A local average in the lattice gas with at most two particles to a bond on the kagome lattice

The infinite kagome lattice has sites A, B and C in each cell (x,y). The bonds are A–B, A–B(−1,0), A–C, A–C(0,−1), B–C, B–C(1,−1) and their translates, where a bare letter means cell 0. Each site holds n = 0 to 2 particles, and cᵢⱼ is 1 if nᵢ + nⱼ > 2 and otherwise 0. The Boltzmann weight has a factor (1 − cᵢⱼ) for each bond and 4^nᵢ for each site. Bound ⟨nᵢ⟩ on site A, averaged over the lattice's symmetries, in any periodic Gibbs state.

Bounds are rounded outwards (lower ones down, upper ones up), and the gaps between them come from the printed numbers.

Averaging over lattice symmetries keeps a state Gibbs. In a Gibbs state any finite set of free sites has Boltzmann probabilities given its boundary (the Dobrushin–Lanford–Ruelle equations), but the boundary's distribution is unknown. So any quantity's average lies between its least and greatest conditional mean, and terms that average to zero by symmetry may be added to it first. The tables give these conditional means, with one boundary state for each distinct row of means, and in each ⟨X⟩ is the wanted average. Boundary states that break an exclusion, or leave the free sites no allowed state, cannot occur and are left out.

Let site 0 = A be free, with the boundary 1 = B, 2 = B(−1,0), 3 = C, 4 = C(0,−1). Take X = n₀, Y = n₀², V = (n₁² + n₂² + n₃² + n₄²)/4 and W = (n₁ + n₂ + n₃ + n₄)/4. By symmetry ⟨Y⟩ = ⟨V⟩ and ⟨X⟩ = ⟨W⟩.
boundary | odds 0:1:2 | X | Y | V | W | X − (11/13)(Y − V) + (11/13)(X − W) | X − (3/4)(Y − V) + (3/4)(X − W)
0000 | 1:4:16 | 12/7 | 68/21 | 0 | 0 | 0.425 | 0.571
0001 | 1:4:0 | 4/5 | 4/5 | 1/4 | 1/4 | 0.800 | 4/5
0002 | 1:0:0 | 0 | 0 | 1 | 1/2 | 11/26 | 0.375
0011 | 1:4:0 | 4/5 | 4/5 | 1/2 | 1/2 | 0.800 | 4/5
0012 | 1:0:0 | 0 | 0 | 5/4 | 3/4 | 11/26 | 0.375
0022 | 1:0:0 | 0 | 0 | 2 | 1 | 0.846 | 0.750
0111 | 1:4:0 | 4/5 | 4/5 | 3/4 | 3/4 | 0.800 | 4/5
0121 | 1:0:0 | 0 | 0 | 3/2 | 1 | 11/26 | 0.375
1111 | 1:4:0 | 4/5 | 4/5 | 1 | 1 | 0.800 | 4/5
X − (11/13)(Y − V) + (11/13)(X − W) is least at 0002, 0012 and 0121, so ⟨X⟩ ≥ 11/26. X − (3/4)(Y − V) + (3/4)(X − W) is greatest at 0001, 0011 and two other rows, so ⟨X⟩ ≤ 4/5.

Let sites 0 = C(0,−1), 1 = B(−1,0) and 2 = A be free, with the boundary 3 = A(0,−1), 4 = B(0,−1), 5 = A(−1,0), 6 = C(−1,0), 7 = B, 8 = C. Take X = (n₀ + n₁ + n₂)/3, Y = (n₀² + n₁² + n₂²)/3, V = (n₃² + n₄² + n₅² + n₆² + n₇² + n₈²)/6 and W = (n₃ + n₄ + n₅ + n₆ + n₇ + n₈)/6. By symmetry ⟨Y⟩ = ⟨V⟩ and ⟨X⟩ = ⟨W⟩.
boundary | X | Y | V | W | X − 2(Y − V) + (67/26)(X − W) | X − (3/4)(Y − V) + (3/4)(X − W)
000000 | 132/173 | 164/173 | 0 | 0 | 0.833 | 0.624
000001 | 364/471 | 428/471 | 1/6 | 1/6 | 0.851 | 0.671
000002 | 104/171 | 56/57 | 2/3 | 1/3 | 0.685 | 0.577
000011 | 364/471 | 428/471 | 1/3 | 1/3 | 0.755 | 0.671
000101 | 332/423 | 364/423 | 1/3 | 1/3 | 0.894 | 0.728
000102 | 24/41 | 104/123 | 5/6 | 1/2 | 0.781 | 0.640
000111 | 332/423 | 364/423 | 1/2 | 1/2 | 0.798 | 0.728
000202 | 4/7 | 68/63 | 4/3 | 2/3 | 0.834 | 0.690
000211 | 24/41 | 104/123 | 1 | 2/3 | 0.685 | 0.640
001111 | 332/423 | 364/423 | 2/3 | 2/3 | 0.702 | 0.728
010101 | 4/5 | 4/5 | 1/2 | 1/2 | 0.973 | 4/5
010102 | 8/15 | 8/15 | 1 | 2/3 | 1.123 | 0.783
010111 | 4/5 | 4/5 | 2/3 | 2/3 | 0.877 | 4/5
010202 | 4/15 | 4/15 | 3/2 | 5/6 | 1.273 | 0.767
010211 | 8/15 | 8/15 | 7/6 | 5/6 | 1.027 | 0.783
011111 | 4/5 | 4/5 | 5/6 | 5/6 | 0.781 | 4/5
020202 | 0 | 0 | 2 | 1 | 1.423 | 0.750
020211 | 4/15 | 4/15 | 5/3 | 1 | 1.177 | 0.767
021111 | 8/15 | 8/15 | 4/3 | 1 | 0.931 | 0.783
111111 | 4/5 | 4/5 | 1 | 1 | 89/130 | 4/5
X − 2(Y − V) + (67/26)(X − W) is least at 111111, so ⟨X⟩ ≥ 89/130. X − (3/4)(Y − V) + (3/4)(X − W) is greatest at 010101, 010111 and two other rows, so ⟨X⟩ ≤ 4/5.

Using every such identity gives a linear program for the boundary states' probabilities. Each row below adds one set of free sites, which replaces any that it contains. Gaps are relative to |⟨nᵢ⟩|, which is 0.787 at the last row's midpoint.
region added | unknowns | ⟨nᵢ⟩ ≥ | ⟨nᵢ⟩ ≤ | gap | time
each single site | 13 | 0.423 | 0.800 | 48% | <0.01 s
B(−1,0), A | 63 | 0.7838 | 0.7901 | 0.80% | 0.02 s
C(0,−1), B(−1,0), A | 44 | 0.7844 | 0.7901 | 0.72% | 0.01 s
A, B, A(1,0) | 215 | 0.7844 | 0.7892 | 0.61% | 0.09 s
B(0,−1), C(0,−1), A(1,−1), A | 656 | 0.7859 | 0.7887 | 0.36% | 2 s
B(0,−1), C(0,−1), A(1,−1), A, B | 809 | 0.7859 | 0.7887 | 0.36% | 1 s
B(0,−1), C(0,−1), A(1,−1), C(1,−1), A, B | 307 | 0.7859 | 0.7887 | 0.36% | 0.2 s

In row 4, the range is [0.0000, 1.7143] from one region and its own symmetries alone, [0.6847, 0.8001] with identities between single sites and [0.7822, 0.7896] with those between pairs. With the weight 4^(nᵢ) changed to w^(nᵢ), row 4 gives [0.6005, 0.6078] at w = 5/3, [0.6910, 0.6952] at w = 5/2, [0.8464, 0.8521] at w = 6 and [0.9035, 0.9075] at w = 10.